Boundary terms in a cluster bound for the extended Hubbard model of poly(butadiynylene 1,4-fulvenylene)

An infinite chain of C10H4 units is modelled by one π orbital on each of the sites A, B, C, D, E, F, G, L, M, O (carbon). Each cell's bonds, with the far end's cell offset in brackets, are of seven types:
  α: A–B, C–D, with t = 3
  β: E–F, G–L, with t = 2.6
  γ: M–O, with t = 2.6
  δ: B–C, with t = 2.2
  ζ: D–E, L–A(1), with t = 2.2
  θ: E–M, L–M, with t = 2.2
  ι: F–G, with t = 2.2
Coordination numbers are 2 for A, B, C, D, F and G, 3 for E, L and M, and 1 for O.

  H = Σ_bonds [−t T_ij + V q_i q_j] + Σ_sites (U/2) q_i²,

with T_ij = Σ_σ (c†_iσ c_jσ + h.c.) and q_i = n_i − 1. Here V = 3 and U = 8. Energies are in eV. There is n = 1 electron per site, and e is the ground-state energy per site.

Take the clusters I = C0 D0 E0 F0 M0 O0 and II = B0 C0 D0 E0 F0 G0, with sites numbered 1 to 6 in that order. Sites are named by position, so B1 is site B of cell 1. Which equalities between the means of equivalent operators raise their lower bound on e most, once the weights of H's own terms are optimized?

Bounds are rounded outwards (lower ones down, upper ones up). Gaps and percentages come from the printed numbers.

Averaging a ground state over the lattice's symmetries keeps its energy and gives equivalent terms equal means. The equivalent sites are A ~ D, B ~ C, E ~ L and F ~ G. So if a cluster operator h has the same total coefficient, for each type of term, as one cell of H − μ Σ q_i, then 10e = ⟨h⟩, which is at least the lowest level λ of h over all sectors of particle number and Sᶻ. Each bound has its own best μ, and a cluster's means refer to a mixture of the lowest states of h with the right density. Cluster I has the bonds α 12, β 34, γ 56, ζ 23, θ 35. Cluster II has the bonds α 23, β 45, δ 12, ζ 34, ι 56. Equal weights on all their symmetric copies give
  h on I = −3 T_12 − 2.6(T_34 + T_56) − 2.2 T_23 − 4.4 T_35 + 4(q_2² + q_3² + q_5² + q_6²) + (8/3)(q_1² + q_4²) + 3(q_1 q_2 + q_2 q_3 + q_3 q_4 + q_5 q_6) + 6 q_3 q_5 − μ[(q_2 + q_3 + q_5 + q_6) + (2/3)(q_1 + q_4)],
  h on II = −3 T_23 − 2.6 T_45 − 2.2(T_12 + T_34 + T_56) + 4(q_3² + q_4²) + (8/3)(q_1² + q_2² + q_5² + q_6²) + 3(q_1 q_2 + q_2 q_3 + q_3 q_4 + q_4 q_5 + q_5 q_6) − μ[(q_3 + q_4) + (2/3)(q_1 + q_2 + q_5 + q_6)],
and, adding the two λ, e ≥ −2.7563 at μ ≈ 0.00. The largest sector has 400 states. Some of the means that should agree are (uncertified)
  q_2² in I 0.378, q_3² in II 0.360;
  q_1² in I 0.370, q_1² in II 0.328, q_2² in II 0.426;
  q_3² in I 0.459, q_4² in II 0.340;
  q_4² in I 0.267, q_5² in II 0.421, q_6² in II 0.344;
  T_12 in I 1.867, T_23 in II 1.117;
  q_1 q_2 in I −0.351, q_2 q_3 in II −0.181;
  T_34 in I 1.247, T_45 in II 0.997;
  q_3 q_4 in I −0.194, q_4 q_5 in II −0.156;
  T_23 in I 0.438, T_34 in II 1.288;
  q_2 q_3 in I −0.075, q_3 q_4 in II −0.186.
The optimized weights, at μ = 0, round to
  h on I = −0.57 T_12 − 2.45 T_34 − 2.6 T_56 − 2.45 T_23 − 4.4 T_35 + 1.93 q_2² + 0.05 q_1² + 6.54 q_3² + 0.95 q_4² + 4 q_5² + 4 q_6² + 0.64 q_1 q_2 + 3.03 q_3 q_4 + 3 q_5 q_6 + 3.01 q_2 q_3 + 6 q_3 q_5.
  h on II = −5.43 T_23 − 2.75 T_45 − 2.2 T_12 − 1.95 T_34 − 2.2 T_56 + 6.07 q_3² + 0.62 q_1² + 7.33 q_2² + 1.46 q_4² + 6.02 q_5² + 1.03 q_6² + 5.36 q_2 q_3 + 2.97 q_4 q_5 + 3 q_1 q_2 + 2.99 q_3 q_4 + 3 q_5 q_6.
With 0, 1, 2, … electrons the lowest levels are about 33.15, 11.49, −1.74, −7.45, −9.92, −10.91, −11.418, −10.91, −9.92, −7.45, −1.74, 11.49, 33.15 on I; 39.85, 19.04, 5.20, −6.74, −12.42, −13.56, −14.197, −13.56, −12.42, −6.74, 5.20, 19.04, 39.85 on II. The proved minima give e ≥ [−11.4183 − 14.1971]/10 ≥ −2.5616.

Upper bounds come from trial states. Uncorrelated sites, filled at random so as to minimize just the on-site terms, have energy 0. A Hartree–Fock state (local spins up to 0.19, hardly any net spin) gives e ≤ −1.9489. Matrix-product states of bond dimension 16, 40 and 100 give e ≤ −2.1637, −2.1896 and −2.1922. A gap is the distance from a lower bound to −2.1922, relative to the energy 2.1922 gained over the uncorrelated sites.

If operators O₁ and O₂ are equivalent in the lattice, a multiple of O₁ − O₂ may be added to h, and the best one forces ⟨O₁⟩ = ⟨O₂⟩. We write S_i for the spin at i, X_ij = Σ_σ (c†_iσ c_jσ + h.c.)(n_i,−σ − ½), Y_ij = Σ_σ (c†_iσ c_jσ + h.c.)(n_i,−σ − n_j,−σ)², S_ij = ½ c†_i σ c_j + h.c. (σ being the Pauli matrices) and R_kij = c†_k↑ c†_k↓ (c_i↓ c_j↑ + c_j↓ c_i↑) + h.c. For the five types of operator whose means disagree most, among simple ones on up to three orbitals, imposing just the most violated relation gives
  T_25 in II − T_14 in I, with mean 0.799: e ≥ −2.5094;
  Y_25 in II − Y_14 in I, with mean 0.613: e ≥ −2.5241;
  q_4² T_25 in II − q_3² T_14 in I, with mean 0.334: e ≥ −2.5252;
  q_3² T_25 in II − q_2² T_14 in I, with mean 0.311: e ≥ −2.5259;
  R_235 in II − R_124 in I, with mean 0.295: e ≥ −2.5335.
Each step below makes such trials and keeps the best, reoptimizing all coefficients. An arrow is a translation, and ~ another symmetry.
step | O₁ | O₂ | their sites | ⟨O₁⟩, ⟨O₂⟩ before | both after | lower bound | its rise as a share of the starting gap
1 | T_25 in II | T_14 in I | C0 F0 → C0 F0 | −0.188, −0.987 | −0.246 | −2.5094 | 14%
2 | S_2·S_5 in II | S_1·S_4 in I | C0 F0 → C0 F0 | −0.017, −0.100 | −0.030 | −2.5049 | 1.2%
3 | S_4·S_35 in II | S_3·S_24 in I | E0 D0 F0 → E0 D0 F0 | −0.149, −0.199 | −0.172 | −2.5021 | 0.8%
4 | q_2 q_5 in II | q_1 q_4 in I | C0 F0 → C0 F0 | −0.031, −0.079 | −0.035 | −2.5005 | 0.4%
5 | X_42 in I | X_53 in II | F0 D0 → F0 D0 | 0.062, −0.003 | 0.009 | −2.4982 | 0.6%
6 | R_435 in II | R_324 in I | E0 D0 F0 → E0 D0 F0 | 0.245, 0.205 | 0.217 | −2.4969 | 0.4%
7 | X_31 in I | X_42 in II | E0 C0 → E0 C0 | 0.032, −0.003 | 0.019 | −2.4952 | 0.5%
8 | S_4·S_13 in I | S_5·S_24 in II | F0 C0 E0 → F0 C0 E0 | 0.107, 0.082 | 0.094 | −2.4945 | 0.2%
9 | S_3·S_4 in I | S_4·S_5 in II | E0 F0 → E0 F0 | −0.217, −0.240 | −0.226 | −2.4935 | 0.3%

Optimizing the weights of H's terms imposes 18 relations and gives −2.5616. Whole families, with P_ij = c†_i↑ c†_i↓ c_j↓ c_j↑ + h.c., add to that:
family | more relations | lower bound | share of that gap closed
+ T_ij | 3 | −2.5094 | 14%
+ q_k² T_ij | 12 | −2.5158 | 12%
+ Y_ij | 6 | −2.5181 | 12%
+ S_k·S_ij | 12 | −2.5206 | 11%
+ R_kij | 12 | −2.5259 | 10%
+ q_k T_ij | 12 | −2.5288 | 8.9%
+ q_k² S_i·S_j | 12 | −2.5294 | 8.7%
+ S_i·S_j | 6 | −2.5381 | 6.4%
+ q_i q_j | 3 | −2.5454 | 4.4%
+ P_ij | 6 | −2.5486 | 3.5%
+ q_i² q_j² | 6 | −2.5549 | 1.8%
+ X_ij | 14 | −2.5598 | 0.5%
+ the families on up to two orbitals together | 58 | −2.4960 | 18%
The first eight families' largest mismatches at the optimized weights are T_25 in II −0.188 against T_14 in I −0.987; q_4² T_25 in II −0.095 against q_3² T_14 in I −0.429; Y_25 in II −0.101 against Y_14 in I −0.714; S_1·S_24 in I 0.322 against S_2·S_35 in II 0.079; R_235 in II −0.060 against R_124 in I −0.355; q_1 T_24 in I 0.296 against q_2 T_35 in II 0.049; q_4² S_2·S_5 in II −0.001 against q_3² S_1·S_4 in I −0.059; S_2·S_5 in II −0.015 against S_1·S_4 in I −0.151.
The families q_i q_j², q_k q_i q_j and q_k S_i·S_j, with 30 relations in all, gain next to nothing alone and have no row.

Result: −2.4935 ≤ e ≤ −2.1922 eV, a gap of 14%. The lower bound comes from step 9, by a separate certificate that is not shown. The best mean-field energy found, −1.9489, is too high by 0.2433 to 0.5446.